Casimir bounds for Fe₆ as a face-sharing double cubane

All 6 sites are Fe³⁺ (s = 5/2). H = Σ J Sᵢ·Sⱼ over 11 bonds (model values, cm⁻¹):
J = 60 on 3–4, 5–6
J = 20 on 1–2, 1–3, 1–4, 1–5, 1–6, 2–3, 2–4, 2–5, 2–6
Bound E₀, the lowest of its 46,656 energies, by splitting H into solvable pieces.

Bounds are rounded outwards (lower ones down, upper ones up). Gaps come from the printed bounds.

If H is a sum of pieces, E₀ is at least the sum of their lowest eigenvalues. S(A) sums the spins on the sites A, so S(A)² = Σ s(s+1) + 2Σ Sᵢ·Sⱼ. Two such spins of sizes a and b, coupled to c (written a ⊗ b → c), have S(A)·S(B) = [c(c+1) − a(a+1) − b(b+1)]/2. Images are under the 16 symmetries generated by (5 6), (3 4), (3 5)(4 6) and (1 2).

Minimizing each bond, E₀ ≥ −9×20×(5/2)×(5/2 + 1) − 2×60×(5/2)×(5/2 + 1) = −2625. That would need S₁·S(2…6) = −5×8.75 = −43.75, below its minimum −33.75.

A star is a site with some of its neighbours. A linear program shares the couplings among stars:
  5 S₁·S(2,3,4) ≥ −5×(5/2)×(15/2 + 1) = −106.25; likewise S₁·S(2,5,6), S₂·S(1,3,4) and S₂·S(1,5,6)
  15 S₃·S(1,4) ≥ −15×(5/2)×(5 + 1) = −225 [8 images]
Pairs in several pieces get their full J: 4×5 = 20 on 1–2; 15 + 5 = 20 on 1–3; 4×15 = 60 on 3–4 (and pairs equivalent by symmetry). So E₀ ≥ −4×106.25 − 8×225 = −2225. No weights do better: ⟨Sᵢ·Sⱼ⟩ = −8.75 on 1–2, 3–4, 5–6; −6.25 on 1–3, 1–4, 1–5, 1–6, 2–3, 2–4, 2–5, 2–6 obeys all such inequalities at this energy. But it makes S(1,2,3,4)² = 35 + 2×(−2×8.75 − 4×6.25) = −50, below its minimum 0.

Adding triangles and tetrahedra:
  5 S(1,2,3,4)² ≥ 0; likewise S(1,2,5,6)²
  5 S(1,3,4)² ≥ 5×(1/2)×(3/2) = 3.75; likewise S(1,5,6)², S(2,3,4)² and S(2,5,6)²
  30 S₃·S₄ ≥ −30×(5/2)×(5/2 + 1) = −262.5; likewise S₅·S₆
Pairs in several pieces get their full J: 2×10 = 20 on 1–2, 1–3; 30 + 3×10 = 60 on 3–4 (and pairs equivalent by symmetry). Subtract the squares' s(s+1) terms, 100×8.75 = 875. So E₀ ≥ 4×3.75 − 2×262.5 − 875 = −1385. Bicliques such as S(1,2)·S(3,4,5,6) gain nothing.

S(A)², S(B)² and S(A)·S(B) commute, so mixed pieces are solvable too, bonded or not:
  20 S(1,2)·S(3,4) + 5 S(1,2)² + 30 S(3,4)² is least at 0 ⊗ 0 → 0: 20×0 + 5×0 + 30×0 = 0 [2 images]
Pairs in several pieces get their full J: 2×10 = 20 on 1–2 (and pairs equivalent by symmetry). Subtract the squares' s(s+1) terms, 140×8.75 = 1225. So E₀ ≥ −1225.

Any state's mean energy bounds E₀ from above. A collinear state with 2, 3, 5 down frustrates 1–4, 1–6, 2–3, 2–5 and gives −2×375 − 5×125 + 4×125 = −875. In a coupled state Sᵢ acts as gᵢS(A) (projection theorem), with g = 1 at first. Joining A to B adds the energy K times the product S(A)·S(B), where K = Σ J gᵢgⱼ over the bonds between them:
  S₁ with S₂, 5/2 ⊗ 5/2 → 0: product (0 − 8.75 − 8.75)/2 = −8.75, K = 20, energy −175.
  S₅ with S₆, 5/2 ⊗ 5/2 → 0: product (0 − 8.75 − 8.75)/2 = −8.75, K = 60, energy −525.
  S₃ with S₄, 5/2 ⊗ 5/2 → 0: product (0 − 8.75 − 8.75)/2 = −8.75, K = 60, energy −525.
So E₀ ≤ −175 − 2×525 = −1225, with S = 0.

method | certified E₀ | relative gap to −1225.0
11 bonds | ≥ −2625.0 | 114%
+ 68 stars | ≥ −2225.0 | 82%
+ 10 triangles and tetrahedra | ≥ −1385.0 | 13%
+ 15 bicliques | ≥ −1385.0 | 13%
2 pieces as above | ≥ −1225.0 | 0
SDP, ⟨O†O⟩ ≥ 0 for O linear in the spins (4 moments, <0.1 s) | ≥ −1225.001 | <0.001%
SDP, O quadratic (24 moments, <0.1 s) | ≥ −1225.001 | <0.001%
collinear | ≤ −875.0 | 29%
coupled | ≤ −1225.0 | 0

The bounds meet: E₀ = −1225 cm⁻¹ exactly, and the coupled state minimizes every piece of the last split at once.